A rank-one comparison for the transverse-field Ising model on a graph of six sites and eight bonds

Each site has a spin ½ with Pauli matrices X, Y, Z, and a string is a product of these. Enclose the lowest eigenvalue E₀ of
  (a) H = Z₁Z₂ + 2Z₂Z₃ + 2Z₂Z₄ + 2Z₃Z₄ + 2Z₃Z₅ + Z₃Z₆ + 2Z₄Z₅ + Z₄Z₆ − 3X₁ − 4X₂ − 4X₃ − 4X₄ − 3X₅ − 3X₆
  (b) H = Z₁Z₂ + Z₂Z₃ + Z₂Z₄ + Z₃Z₄ + 2Z₃Z₅ + 2Z₃Z₆ + 2Z₄Z₅ + 2Z₄Z₆ − 3X₁ − 3X₂ − 3X₃ − 3X₄ − 4X₅ − 4X₆

Bounds, including intermediate ones, are rounded outwards (lower ones down, upper ones up). Percentages come from the rounded numbers as printed.

(a) Write H = T + V, with T the field. Flipping all spins changes neither. In the Z basis and in binary order from all up, with the first spin kept up, V = 13, 9, 5, 1, −1, −1, −1, −1, −1, −1, −1, −1, −7, −3, 1, 5, 3, −1, −5, −9, −3, −3, −3, −3, −3, −3, −3, −3, −1, 3, 7, 11. Adding the two minima gives E₀ ≥ −21 − 9 = −30.

By Perron–Frobenius the ground state is even under that flip, and an even excitation of T's ground state φ reverses at least two X's. In the even sector, T's lowest level is −21 and its next is Δ = 2(3 + 3) = 12 higher, so there T ≥ −9 − 12|φ⟩⟨φ|. With D = V + 13.59, this gives H + 22.59 ≥ D − Δ|φ⟩⟨φ|. As D is positive, the right side is nonnegative just when ⟨φ|D⁻¹|φ⟩ ≤ 1/Δ, and φ weights all configurations equally. Counting equal values of V together, 32⟨φ|D⁻¹|φ⟩ is
  1/4.59 + 1/6.59 + 1/8.59 + 9/10.59 + 10/12.59 + 2/14.59 + 2/16.59 + 2/18.59 + 1/20.59 + 1/22.59 + 1/24.59 + 1/26.59 ≤ 2.6665 ≤ 32/12,
which proves E₀ ≥ −22.59.

For an upper bound, start from the state with X₁ = X₂ = X₃ = X₄ = X₅ = X₆ = 1. With c = cos θ and s = sin θ, U = exp(iθG/2) has U†PU = cP + i·sPG if P anticommutes with G. Apply U in turn for
  G = Z₄Y₅, c₁ = 24/25, s₁ = −7/25
  G = Y₂Z₄, c₂ = 24/25, s₂ = −7/25
  G = Z₃Y₅, c₃ = 24/25, s₃ = −7/25
  G = Y₂Z₃, c₄ = 24/25, s₄ = −7/25
Only products of the fixed strings have nonzero means in the starting state, so ⟨Z₁Z₂⟩ = ⟨Z₃Z₄⟩ = ⟨Z₃Z₆⟩ = ⟨Z₄Z₆⟩ = 0, ⟨Z₂Z₃⟩ = c₂s₄ = −168/625, ⟨Z₂Z₄⟩ = s₂c₄ = −168/625, ⟨Z₃Z₅⟩ = c₁s₃ = −168/625, ⟨Z₄Z₅⟩ = s₁c₃ = −168/625, ⟨X₁⟩ = ⟨X₆⟩ = 1, ⟨X₂⟩ = c₂c₄ = 576/625, ⟨X₃⟩ = c₃c₄ = 576/625, ⟨X₄⟩ = c₁c₂ = 576/625, ⟨X₅⟩ = c₁c₃ = 576/625. This gives ⟨H⟩ = 2·(−168/625) + 2·(−168/625) + 2·(−168/625) + 2·(−168/625) − 3 − 4·(576/625) − 4·(576/625) − 4·(576/625) − 3·(576/625) − 3 = −21.9744.

Hence −22.59 ≤ E₀ ≤ −21.9744, a gap of 63% of the trial energy's depth below the lowest level of the field alone (at −21). Numerically (uncertified) E₀ ≈ −22.2527, so the lower bound has 55% of the slack.

(b) Now V = 12, 4, 4, −4, 0, 0, 0, 0, 0, 0, 0, 0, −8, 0, 0, 8, 6, −2, −2, −10, −2, −2, −2, −2, −2, −2, −2, −2, −6, 2, 2, 10. Adding the two minima gives E₀ ≥ −20 − 10 = −30.

In the even sector, T's lowest level is −20 and its next is Δ = 2(3 + 3) = 12 higher, so there T ≥ −8 − 12|φ⟩⟨φ|. With D = V + 13.76, this gives H + 21.76 ≥ D − Δ|φ⟩⟨φ|. Then 32⟨φ|D⁻¹|φ⟩ is
  1/3.76 + 1/5.76 + 1/7.76 + 1/9.76 + 10/11.76 + 10/13.76 + 2/15.76 + 2/17.76 + 1/19.76 + 1/21.76 + 1/23.76 + 1/25.76 ≤ 2.6650 ≤ 32/12,
which proves E₀ ≥ −21.76.

For an upper bound, start from the state with X₁ = X₂ = X₃ = X₄ = X₅ = X₆ = 1. Apply U in turn for
  G = Z₄Y₅, c₁ = 24/25, s₁ = −7/25
  G = Z₄Y₆, c₂ = 24/25, s₂ = −7/25
  G = Y₃Z₆, c₃ = 24/25, s₃ = −7/25
  G = Z₃Y₅, c₄ = 24/25, s₄ = −7/25
Then ⟨Z₁Z₂⟩ = ⟨Z₂Z₃⟩ = ⟨Z₂Z₄⟩ = 0, ⟨Z₃Z₄⟩ = s₂s₃ = 49/625, ⟨Z₃Z₅⟩ = s₁s₂s₃c₄ + c₁s₄ = −113232/390625, ⟨Z₃Z₆⟩ = s₃ = −7/25, ⟨Z₄Z₅⟩ = s₁c₄ + c₁s₂s₃s₄ = −113232/390625, ⟨Z₄Z₆⟩ = s₂ = −7/25, ⟨X₁⟩ = ⟨X₂⟩ = 1, ⟨X₃⟩ = c₃c₄ = 576/625, ⟨X₄⟩ = c₁c₂ = 576/625, ⟨X₅⟩ = c₁c₄ − s₁s₂s₃s₄ = 357599/390625, ⟨X₆⟩ = c₂c₃ = 576/625. This gives ⟨H⟩ = 49/625 + 2·(−113232/390625) + 2·(−7/25) + 2·(−113232/390625) + 2·(−7/25) − 3 − 3 − 3·(576/625) − 3·(576/625) − 4·(357599/390625) − 4·(576/625) ≤ −21.0789.

Hence −21.76 ≤ E₀ ≤ −21.0789, a gap of 63% of the trial energy's depth below the lowest level of the field alone (at −20). Numerically E₀ ≈ −21.3830, so the lower bound has 55% of the slack.